A correlation in the repulsive lattice gas on the trellis lattice

The infinite trellis lattice has sites A and B in each cell (x,y). The bonds are A–A(1,0), A–B, A–B(−1,0), A–B(0,−1), B–B(1,0) and their translates, where a bare letter means cell 0. Each site holds n = 0 or 1 particles. The Boltzmann weight has a factor (3/5)^(nᵢnⱼ) for each bond. Bound ⟨nᵢnⱼ⟩ on sites A and B(−1,0), averaged over the lattice's symmetries, in any periodic Gibbs state.

Bounds are rounded outwards (lower ones down, upper ones up), and the gaps between them come from the printed numbers.

Averaging over lattice symmetries keeps a state Gibbs. In a Gibbs state any finite set of free sites has Boltzmann probabilities given its boundary (the Dobrushin–Lanford–Ruelle equations), but the boundary's distribution is unknown. So any quantity's average lies between its least and greatest conditional mean, and terms that average to zero by symmetry may be added to it first. The tables give these conditional means, with one boundary state for each distinct row of means, and in each ⟨X⟩ is the wanted average.

Let site 0 = A be free, with the boundary 1 = A(1,0), 2 = A(−1,0), 3 = B, 4 = B(−1,0), 5 = B(0,−1). Take X = (n₀n₃ + n₀n₄)/2, Y = n₀, V = (n₃ + n₄)/2 and W = (n₁ + n₂ + n₃ + n₄ + n₅)/5. By symmetry ⟨Y⟩ = ⟨V⟩ and ⟨Y⟩ = ⟨W⟩.
boundary | odds 0:1 | X | Y | V | W | X + (3/11)(Y − V) − (2/9)(Y − W) | X + (4/11)(Y − V) − (1/8)(Y − W)
00000 | 1:1 | 0 | 1/2 | 0 | 0 | 5/198 | 0.119
00001 | 5:3 | 0 | 3/8 | 0 | 1/5 | 0.063 | 0.114
00010 | 5:3 | 3/16 | 3/8 | 1/2 | 1/5 | 0.115 | 423/3520
00011 | 25:9 | 9/68 | 9/34 | 1/2 | 2/5 | 0.098 | 0.064
00110 | 25:9 | 9/34 | 9/34 | 1 | 2/5 | 0.094 | 0.014
00111 | 125:27 | 27/152 | 27/152 | 1 | 3/5 | 0.047 | −0.069
01001 | 25:9 | 0 | 9/34 | 0 | 2/5 | 0.102 | 0.113
01011 | 125:27 | 27/304 | 27/152 | 1/2 | 3/5 | 0.095 | 0.024
01111 | 625:81 | 81/706 | 81/706 | 1 | 4/5 | 0.026 | −0.122
11001 | 125:27 | 0 | 27/152 | 0 | 3/5 | 0.142 | 0.117
11011 | 625:81 | 81/1412 | 81/706 | 1/2 | 4/5 | 0.105 | 0.003
11111 | 3125:243 | 0.07215 | 0.07215 | 1 | 1 | 0.0253 | −0.149
X + (3/11)(Y − V) − (2/9)(Y − W) is least at 00000, so ⟨X⟩ ≥ 5/198. X + (4/11)(Y − V) − (1/8)(Y − W) is greatest at 00010, so ⟨X⟩ ≤ 423/3520.

Let sites 0 = B(−1,0) and 1 = A be free, with the boundary 2 = A(−1,0), 3 = A(−1,1), 4 = B, 5 = B(−2,0), 6 = A(1,0), 7 = B(0,−1). Take X = n₀n₁, Y = (n₀ + n₁)/2, V = (n₂ + n₃ + n₄ + n₅ + n₆ + n₇)/6 and W = (n₀n₂ + n₁n₄)/2. By symmetry ⟨Y⟩ = ⟨V⟩ and ⟨X⟩ = ⟨W⟩.
boundary | X | Y | V | W | X − (5/36)(Y − V) − (1/10)(X − W) | X − (5/69)(Y − V) − (3/13)(X − W)
000000 | 1/6 | 4/9 | 0 | 0 | 0.088 | 775/8073
000001 | 9/74 | 29/74 | 1/6 | 0 | 0.078 | 0.077
000011 | 27/322 | 8/23 | 1/3 | 0 | 0.0735 | 0.063
000101 | 27/302 | 51/151 | 1/3 | 0 | 0.080 | 0.068
000111 | 81/1306 | 0.292 | 1/2 | 0 | 0.085 | 0.063
001000 | 27/302 | 51/151 | 1/6 | 51/302 | 0.074 | 0.095
001001 | 81/1306 | 0.292 | 1/3 | 0.117 | 0.0733 | 0.078
001011 | 0.041 | 69/269 | 1/2 | 0.078 | 0.079 | 0.067
001100 | 81/1306 | 0.292 | 1/3 | 114/653 | 0.079 | 0.091
001101 | 0.0433 | 0.2435 | 1/2 | 0.1218 | 0.087 | 0.080
001111 | 0.029 | 0.206 | 2/3 | 0.081 | 0.098 | 0.074
010111 | 0.0433 | 0.2435 | 2/3 | 0 | 0.098 | 0.064
011100 | 0.0411 | 69/269 | 1/2 | 0.1789 | 0.089 | 0.091
011101 | 0.0288 | 0.2062 | 2/3 | 0.1253 | 0.102 | 0.084
011111 | 0.019 | 0.167 | 5/6 | 0.084 | 0.118 | 0.082
101000 | 0.04325 | 0.24350 | 1/3 | 0.24350 | 0.076 | 0.09597
101001 | 0.0288 | 0.2062 | 1/2 | 0.2062 | 0.087 | 0.091
101011 | 0.018 | 0.180 | 2/3 | 0.180 | 0.102 | 0.091
101101 | 0.0192 | 0.1671 | 2/3 | 0.1671 | 0.103 | 0.090
101111 | 0.012 | 0.139 | 5/6 | 0.139 | 0.121 | 0.092
111111 | 0.00794 | 0.11005 | 1 | 0.11005 | 0.142 | 0.09599
X − (5/36)(Y − V) − (1/10)(X − W) is least at 001001, so ⟨X⟩ ≥ 0.0733. X − (5/69)(Y − V) − (3/13)(X − W) is greatest at 000000, so ⟨X⟩ ≤ 775/8073.

Using every such identity gives a linear program for the boundary states' probabilities. Each row below adds one set of free sites, which replaces any that it contains. Gaps are relative to |⟨nᵢnⱼ⟩|, which is 0.0822 at the last row's midpoint.
region added | unknowns | ⟨nᵢnⱼ⟩ ≥ | ⟨nᵢnⱼ⟩ ≤ | gap | time
each single site | 20 | 0.062 | 0.096 | 41% | 0.01 s
B(−1,0), A | 36 | 0.076 | 0.094 | 22% | 0.01 s
A, A(1,0) | 108 | 0.0797 | 0.0849 | 6.3% | 0.03 s
B(0,−1), A | 184 | 0.0798 | 0.0847 | 6.0% | 0.06 s
A, B, A(1,0) | 148 | 0.0799 | 0.0841 | 5.1% | 0.04 s
B(−1,0), A, A(1,0) | 404 | 0.0805 | 0.0835 | 3.6% | 0.3 s
B(−1,0), A, B, A(1,0) | 212 | 0.0805 | 0.0835 | 3.6% | 0.06 s
A, B, A(1,0), B(1,0), A(2,0) | 348 | 0.0813 | 0.0830 | 2.1% | 0.3 s
B(−1,0), A, B, A(1,0), B(1,0), A(2,0) | 604 | 0.0814 | 0.0830 | 1.9% | 1 s
A, B, A(1,0), B(1,0), A(2,0), B(2,0), A(3,0) | 1,132 | 0.0815 | 0.0829 | 1.7% | 7 s

In row 8, the range is [0.0409, 0.1165] from one region and its own symmetries alone, [0.0791, 0.0849] with identities between single sites and [0.0811, 0.0831] with those between pairs. The largest shifts, in total variation, that each neighbour alone can cause in a site's distribution sum to as much as 5×1/8 = 0.625, so Dobrushin's criterion proves the Gibbs state unique. With the weight (3/5)^(nᵢnⱼ) changed to w^(nᵢnⱼ), row 8 gives [0.0249, 0.0278] at w = 1/4, [0.0442, 0.0468] at w = 2/5, [0.1244, 0.1253] at w = 3/4 and [0.1571, 0.1576] at w = 5/6.